Local energies for two bosons and an impurity on a square

The bonds ⟨ij⟩ are 1–2, 1–4, 2–3, 3–4. Two bosons hop with amplitude −t and an impurity with −t′. Two bosons on one site have energy U, and each boson on the impurity's site adds V. Enclose the lowest eigenvalue E₀ for
  (a) t = 3; t′ = 4; U = 2; V = 3
  (b) t = 2; t′ = 2; U = −4; V = 3

Bounds are rounded outwards (lower ones down, upper ones up). Percentages come from the rounded numbers as printed.

(a) Let ψ depend on the particles' sites, in the order named. No off-diagonal element is positive, so by Perron–Frobenius some ground state is nonnegative and has every symmetry. Up to the site permutations (1 2 3 4) and (1 3), and exchanging the bosons, the amplitudes (with their weights) are ψ₁ on [1,1,1] (4), ψ₂ on [1,1,2] (8), ψ₃ on [1,1,3] (4), ψ₄ on [1,2,1] (16), ψ₅ on [1,2,3] (16), ψ₆ on [1,3,1] (8), ψ₇ on [1,3,2] (8). The weight w counts the configurations that share an amplitude. H is symmetric for the squared norm Σ wψ², and ⟨H⟩ = Σ wψ(Hψ)/Σ wψ². On the amplitudes, H acts as
  (Hψ)₁ = 8ψ₁ − 8ψ₂ − 12ψ₄
  (Hψ)₂ = −4ψ₁ + 2ψ₂ − 4ψ₃ − 6ψ₄ − 6ψ₅
  (Hψ)₃ = −8ψ₂ + 2ψ₃ − 12ψ₅
  (Hψ)₄ = −3ψ₁ − 3ψ₂ − ψ₄ − 4ψ₅ − 3ψ₆ − 3ψ₇
  (Hψ)₅ = −3ψ₂ − 3ψ₃ − 4ψ₄ − 4ψ₅ − 3ψ₆ − 3ψ₇
  (Hψ)₆ = −6ψ₄ − 6ψ₅ + 3ψ₆ − 8ψ₇
  (Hψ)₇ = −6ψ₄ − 6ψ₅ − 8ψ₆
The row sums are −12, −18, −18, −17, −20, −17, −20, so E₀ ≥ −20 (Gershgorin).

For any positive ψ, the lowest level is a weighted average of the entry-by-entry ratios Hψ/ψ, as the overlap of ψ with that nonnegative ground state shows. So the least ratio is a lower bound (Barta), while ⟨H⟩ is an upper bound. ψ = (11, 15, 16, 14, 17, 15, 17) gives Hψ = (−200, −264, −292, −256, −313, −277, −306), with ratios of about −18.18, −17.6, −18.25, −18.29, −18.41, −18.47, −18. The least gives E₀ ≥ −277/15 ≥ −18.4667, and ⟨H⟩ = (−8800 − 31680 − 18688 − 57344 − 85136 − 33240 − 41616)/(484 + 1800 + 1024 + 3136 + 4624 + 1800 + 2312) ≤ −18.2150.

ψ = (56, 75, 82, 72, 88, 78, 87) gives Hψ = (−1016, −1362, −1492, −1312, −1606, −1422, −1584), with ratios of about −18.14, −18.16, −18.20, −18.22, −18.25, −18.23, −18.21. The least gives E₀ ≥ −73/4 = −18.25, and ⟨H⟩ = (−227584 − 817200 − 489376 − 1511424 − 2261248 − 887328 − 1102464)/(12544 + 45000 + 26896 + 82944 + 123904 + 48672 + 60552) ≤ −18.2182.

Hence −18.25 ≤ E₀ ≤ −18.2182, a gap of 0.17% of the trial energy's depth below the best unsymmetrized configuration (at 0). Numerically (uncertified) E₀ ≈ −18.2183, so the lower bound has over 99% of the slack.

(b) Now
  (Hψ)₁ = 2ψ₁ − 4ψ₂ − 8ψ₄
  (Hψ)₂ = −2ψ₁ − 4ψ₂ − 2ψ₃ − 4ψ₄ − 4ψ₅
  (Hψ)₃ = −4ψ₂ − 4ψ₃ − 8ψ₅
  (Hψ)₄ = −2ψ₁ − 2ψ₂ + ψ₄ − 2ψ₅ − 2ψ₆ − 2ψ₇
  (Hψ)₅ = −2ψ₂ − 2ψ₃ − 2ψ₄ − 2ψ₅ − 2ψ₆ − 2ψ₇
  (Hψ)₆ = −4ψ₄ − 4ψ₅ + 3ψ₆ − 4ψ₇
  (Hψ)₇ = −4ψ₄ − 4ψ₅ − 4ψ₆
The row sums are −10, −16, −16, −9, −12, −9, −12, so E₀ ≥ −16.

ψ = (3, 5, 6, 3, 4, 3, 4) gives Hψ = (−38, −66, −76, −35, −50, −35, −40), with ratios of about −12.67, −13.2, −12.67, −11.67, −12.5, −11.67, −10. The least gives E₀ ≥ −66/5 = −13.2, and ⟨H⟩ = (−456 − 2640 − 1824 − 1680 − 3200 − 840 − 1280)/(36 + 200 + 144 + 144 + 256 + 72 + 128) = −596/49 ≤ −12.1632.

ψ = (8, 14, 16, 7, 10, 7, 8) gives Hψ = (−96, −172, −200, −87, −124, −79, −96), with ratios of about −12, −12.29, −12.5, −12.43, −12.4, −11.29, −12. The least gives E₀ ≥ −25/2 = −12.5, and ⟨H⟩ = (−3072 − 19264 − 12800 − 9744 − 19840 − 4424 − 6144)/(256 + 1568 + 1024 + 784 + 1600 + 392 + 512) = −9411/767 ≤ −12.2698.

ψ = (33, 59, 69, 29, 42, 27, 32) gives Hψ = (−402, −724, −848, −357, −516, −331, −392), with ratios of about −12.18, −12.27, −12.29, −12.31, −12.29, −12.26, −12.25. The least gives E₀ ≥ −357/29 ≥ −12.3104, and ⟨H⟩ = (−53064 − 341728 − 234048 − 165648 − 346752 − 71496 − 100352)/(4356 + 27848 + 19044 + 13456 + 28224 + 5832 + 8192) ≤ −12.2773.

Hence −12.3104 ≤ E₀ ≤ −12.2773, a gap of 0.40% of the trial energy's depth below the best unsymmetrized configuration (at −4). Numerically E₀ ≈ −12.2774, so the lower bound has over 99% of the slack.